Testing whether energies add for a quartic-plus-sextic potential in two dimensions

(a) A particle in two dimensions has H = −∇² + V with V = 9r⁶ + r⁴ (ħ²/2m = 1). E₀ is its lowest energy with angular momentum ℓ = 1. Writing ψ = re^(iθ)f(r) makes f a radial function in 4 dimensions, with ∇²f = f″ + 3f′/r and weight r³. Let e₁ and e₂ be the corresponding energies with V replaced by V₁ = r⁴ and by V₂ = 9r⁶. Prove or refute the claim E₀ ≥ e₁ + e₂.
(b) As in (a), with V = 9r⁶ + 9r⁴ and V₁ = 9r⁴.

Bounds are rounded outwards (lower ones down, upper ones up). Percentages and bounds on e₁ + e₂ come from the rounded numbers as printed.

(a) Adding the two Hamiltonians counts the kinetic energy twice, so the claim is not automatic. For real W(r), integrating ‖f′ + Wf‖² by parts gives H = A†A + U, with A = d/dr + W and U = V + div W − W², where div W = W′ + 3W/r (it is enough to treat f that vanish near r = 0). As A†A ≥ 0, H ≥ inf U, and a number lies under U if the difference can be written with no negative term.

For V₁. With W = ar, U = r⁴ − a²r² + 4a, and inf U is largest near a = 1.59. For W = 3r/2,
  div W = 6 and W² = 9r²/4
  U = r⁴ − 9r²/4 + 6
  U − 303/64 = r⁴ − 9r²/4 + 81/64 = (r² − 9/8)² ≥ 0
so e₁ ≥ 303/64 > 4.73.

For V₂. With W = br³ + ar, U = (9 − b²)r⁶ − 2abr⁴ + (6b − a²)r² + 4a, and inf U is largest near a = 2.63 and b = 1.73. For W = 5r³/3 + 8r/3,
  div W = 10r² + 32/3 and W² = 25r⁶/9 + 80r⁴/9 + 64r²/9
  U = 56r⁶/9 − 80r⁴/9 + 26r²/9 + 32/3
  U − 52/5 = 56r⁶/9 − 80r⁴/9 + 26r²/9 + 4/15 = (r² − 3/4)²(56r²/9 + 4/9) + r²/18 + 1/60 ≥ 0
so e₂ ≥ 52/5 = 10.4.

For V. The state f = e^(−ar²/2) has ⟨rⁿ⁺²⟩/⟨rⁿ⟩ = (n + 4)/(2a), and kinetic energy 2a. So ⟨H⟩ = 2a + 216/a³ + 6/a², which has a minimum near a = 4.33, and a = 4 gives E₀ ≤ 8 + 27/8 + 3/8 = 47/4 = 11.75.

So E₀ ≤ 11.75 < 15.13 ≤ e₁ + e₂, and the claim is false. Numerically (uncertified) e₁ ≈ 5.394, e₂ ≈ 10.909 and E₀ ≈ 11.253, so the sum is off by 45% of the height above the bottom of the well.

(b) For V₁. With W = ar, U = 9r⁴ − a²r² + 4a, and inf U is largest near a = 3.30. For W = 3r,
  div W = 12 and W² = 9r²
  U = 9r⁴ − 9r² + 12
  U − 39/4 = 9r⁴ − 9r² + 9/4 = 9(r² − 1/2)² ≥ 0
so e₁ ≥ 39/4 = 9.75.

For V₂. With W = ar, U = 9r⁶ − a²r² + 4a, and inf U is largest near a = 3.22. For W = 3r,
  div W = 12 and W² = 9r²
  U = 9r⁶ − 9r² + 12
  U − 42/5 = 9r⁶ − 9r² + 18/5 = 9r²(r² − 1/2)² + 9(r² − 5/8)² + 27/320 ≥ 0
so e₂ ≥ 42/5 = 8.4.

For V. The state f = e^(−ar²/2) has ⟨rⁿ⁺²⟩/⟨rⁿ⟩ = (n + 4)/(2a), and kinetic energy 2a. So ⟨H⟩ = 2a + 216/a³ + 54/a², which has a minimum near a = 4.93, and a = 5 gives E₀ ≤ 10 + 216/125 + 54/25 = 1736/125 < 13.89.

So E₀ ≤ 13.89 < 18.15 ≤ e₁ + e₂, and the claim is false. Numerically (uncertified) e₁ ≈ 11.220, e₂ ≈ 10.909 and E₀ ≈ 13.575, so the sum is off by 63% of the height above the bottom of the well.